Casimir inequalities for a spin-(5/2, ½) Heisenberg strip with two sites and two triangles per cell

Each cell n ∈ ℤ has spins aₙ and bₙ of lengths 5/2 and ½ (ħ = 1), and

H = Σₙ [aₙ·bₙ + bₙ·aₙ₊₂ + aₙ·aₙ₊₁ + aₙ·aₙ₊₂].

Bound the ground-state energy per cell, e, in exact rationals by adding angular momenta.

Bounds and percentage ranges are rounded outwards (lower ends down, upper ends up), but a fraction's decimal after ≈ is rounded to the nearest. The gap and percentages come from the printed bounds.

Averaged over n, let x = ⟨aₙ·bₙ + bₙ·aₙ₊₂⟩/2, y = ⟨aₙ·aₙ₊₁⟩ and z = ⟨aₙ·aₙ₊₂⟩, so that e = 2x + y + z. A block here is two groups of spins, with one coupling inside each and one between them. The pairs in a group of total length A add up to [A(A + 1) − Σs(s + 1)]/2, and groups of lengths A ≥ B have a scalar product in [−B(A + 1), AB]. A block's lowest level, averaged over its images under the lattice's symmetries, is a linear inequality on the means, and a linear program combines these.

Single bonds give x ≥ −7/4, y ≥ −35/4 and z ≥ −35/4, so e ≥ −7/2 − 35/4 − 35/4 = −21.

Blocks of three spins:
- With a₁ + a₃ of length 0, 1, 2, 3, 4 or 5, 4 b₁·(a₁ + a₃) + a₁·a₃ is at least −35/4, −47/4, −47/4, −43/4, −35/4 or −23/4, so 8x + z ≥ −47/4 (the last optimum had −91/4).
- (a₁ + a₂ + a₃)² ≥ 3/4 (spin ½ or more) puts its three pairs' sum at or above (3/4 − 3×35/4)/2, so 2y + z ≥ −51/4 (was −105/4).
- With a₁ + a₃ of length 0, 1, 2, 3, 4 or 5, 4 a₂·(a₁ + a₃) + 7 a₁·a₃ is at least −245/4, −273/4, −273/4, −237/4, −165/4 or −65/4, so 8y + 7z ≥ −273/4 (was −525/4).
Then e = (1/4)(8x + z) + (1/6)(2y + z) + (1/12)(8y + 7z) ≥ −47/16 − 17/8 − 91/16 = −43/4 = −10.75. An optimal point is x = −3/4, y = −7/2, z = −23/4.

Blocks of four spins:
- With a₁ + a₃ of length 0, 1, 2, 3, 4 or 5, (a₁ + a₃)·(b₁ + a₂) + 2 a₁·a₃ is at least −35/2, −39/2, −39/2, −35/2, −25/2 or −11/2, so x + y + z ≥ −39/4 (was −10).
- With a₂ + a₃ of length 0, 1, 2, 3, 4 or 5, 2 (a₁ + a₄)·(a₂ + a₃) + 3 a₂·a₃ is at least −105/4, −141/4, −165/4, −177/4, −177/4 or −165/4, so 7y + 4z ≥ −177/4 (was −95/2).
Then e = (10/17)(x + y + z) + (3/17)(8x + z) + (1/17)(7y + 4z) ≥ −195/34 − 141/68 − 177/68 = −177/17 ≈ −10.4118. An optimal point is x = −45/68, y = −179/68, z = −439/68. Such blocks of five or six gain nothing in x, y and z alone.

Bring in the uncoupled p = ⟨aₙ·aₙ₊₃⟩ and q = ⟨aₙ·aₙ₊₄⟩, which must cancel in the end:
- With a₁ + a₂ + b₂ of length ½, 3/2, 5/2, 7/2, 9/2 or 11/2, −a₅·(a₁ + a₂ + b₂) + a₁·a₂ + a₁·b₂ + a₂·b₂ is at least −10, −11, −11, −10, −8 or −5, so x + y − p − q ≥ −11.
- Of the 11 choices of length for a₁ + a₂ + a₄ + a₅, 12 a₃·(a₁ + a₂ + a₄ + a₅) + 5 (a₁·a₂ + a₁·a₄ + a₁·a₅ + a₂·a₄ + a₂·a₅ + a₄·a₅) is least at 5 and 6, the first giving −180 − 25/2 = −385/2, so 34y + 29z + 10p + 5q ≥ −385/2.
- With a₁ + a₂ of length 0, 1, 2, 3, 4 or 5, −6 a₅·(a₁ + a₂) + 5 a₁·a₂ is at least −175/4, −215/4, −235/4, −235/4, −215/4 or −175/4, so 5y − 6p − 6q ≥ −235/4.
- a₁·a₄ ≤ 5/2×5/2, so p ≤ 25/4.
Then e = (18/461)(x + y − p − q) + (113/461)(8x + z) + (12/461)(34y + 29z + 10p + 5q) + (7/461)(5y − 6p − 6q) − (60/461)p ≥ −198/461 − 5311/1844 − 2310/461 − 1645/1844 − 375/461 = −4622/461 ≈ −10.0260. An optimal point is x = −1379/1844, y = −5095/1844, z = −10635/1844, p = 25/4, q = 2285/1844.

All two-group blocks of up to six among nine consecutive spins (ordered a₁, b₁, a₂, …), with 13 unknowns, give e ≥ −9.7133 from 13 inequalities, a separate certificate that is not printed. The uncoupled p and q were picked with hindsight, by trying subsets of the means in this program's certificate.

From above, take products of blocks in which two groups at full length are coupled to their least total spin. The projection theorem gives the moments, and a bond between blocks has their product. Periods of 1, 2, 3 and 4 cells were searched.
- Single spins, repeated every four cells: point a₁, b₂, b₃, a₄, b₄ up and b₁, a₂, a₃ down. Then x = (−4×5/4 + 4×5/4)/8 = 0, y = (−2×25/4 + 2×25/4)/4 = 0 and z = −25/4, so e ≤ −25/4 = −6.25.
- Pairs, repeated every four cells: couple a₁ with b₁ to total spin 2, pointing up, so that ⟨a₁·b₁⟩ = −7/4, ⟨aᶻ₁⟩ = 7/3 and ⟨bᶻ₁⟩ = −1/3; likewise a₂ with b₂, pointing down; likewise a₃ with b₃, pointing down; likewise a₄ with b₄, pointing up. Then x = (−4×7/4 + 4×7/9)/8 = −35/72, y = (−2×49/9 + 2×49/9)/4 = 0 and z = −49/9, so e ≤ −77/12 ≈ −6.4167.
- Up to four spins, repeated every four cells: couple a₁ + b₃ + a₄ (spin 11/2) with a₃ to total spin 3, pointing up, so that, for example, ⟨a₃·b₃⟩ = −65/44, ⟨a₁·a₃⟩ = −325/44, ⟨bᶻ₃⟩ = 39/88, ⟨aᶻ₁⟩ = 195/88 and ⟨aᶻ₃⟩ = −15/8; point b₂, b₄ up and b₁, a₂ down. Then x = (−195/176 − 2×5/4 − 65/44 + 2×195/176 + 15/16 + 7605/7744)/8 = −7355/61952, y = (−975/176 + 75/16 − 325/44 + 38025/7744)/4 = −25775/30976 and z = (−325/44 − 2×975/176 − 2925/704)/4 = −15925/2816, so e ≤ −208305/30976 ≈ −6.7247.

Numerically, locally translation-invariant density matrices on 7 spins certify e ≥ −9.575 (5 s for the best cluster tried), and a matrix-product state of bond dimension 32 certifies e ≤ −8.750 (2 s). The gap between the rational bounds −9.7133 (from all two-group blocks) and −208305/30976 is 2.99, about 34% of |e| ≈ 8.750. By the numerical bounds, the rational lower bound's own error is 4 to 33% of that gap.

The matrix-product state has x = −0.5849, y = −2.5369, z = −5.0442, p = 4.9714 and q = 0.7044 (uncertified). Its excess over −4622/461, which includes its own error, is the sum of each inequality's slack times its multiplier:

inequality | slack | multiplier | product
x + y − p − q ≥ −11 | 2.2024 | 18/461 | 0.0860
8x + z ≥ −47/4 | 2.0266 | 113/461 | 0.4968
34y + 29z + 10p + 5q ≥ −385/2 | 13.1996 | 12/461 | 0.3436
5y − 6p − 6q ≥ −235/4 | 12.0107 | 7/461 | 0.1824
p ≤ 25/4 | 1.2786 | 60/461 | 0.1664

These products, from the rounded means, add up to 1.2752.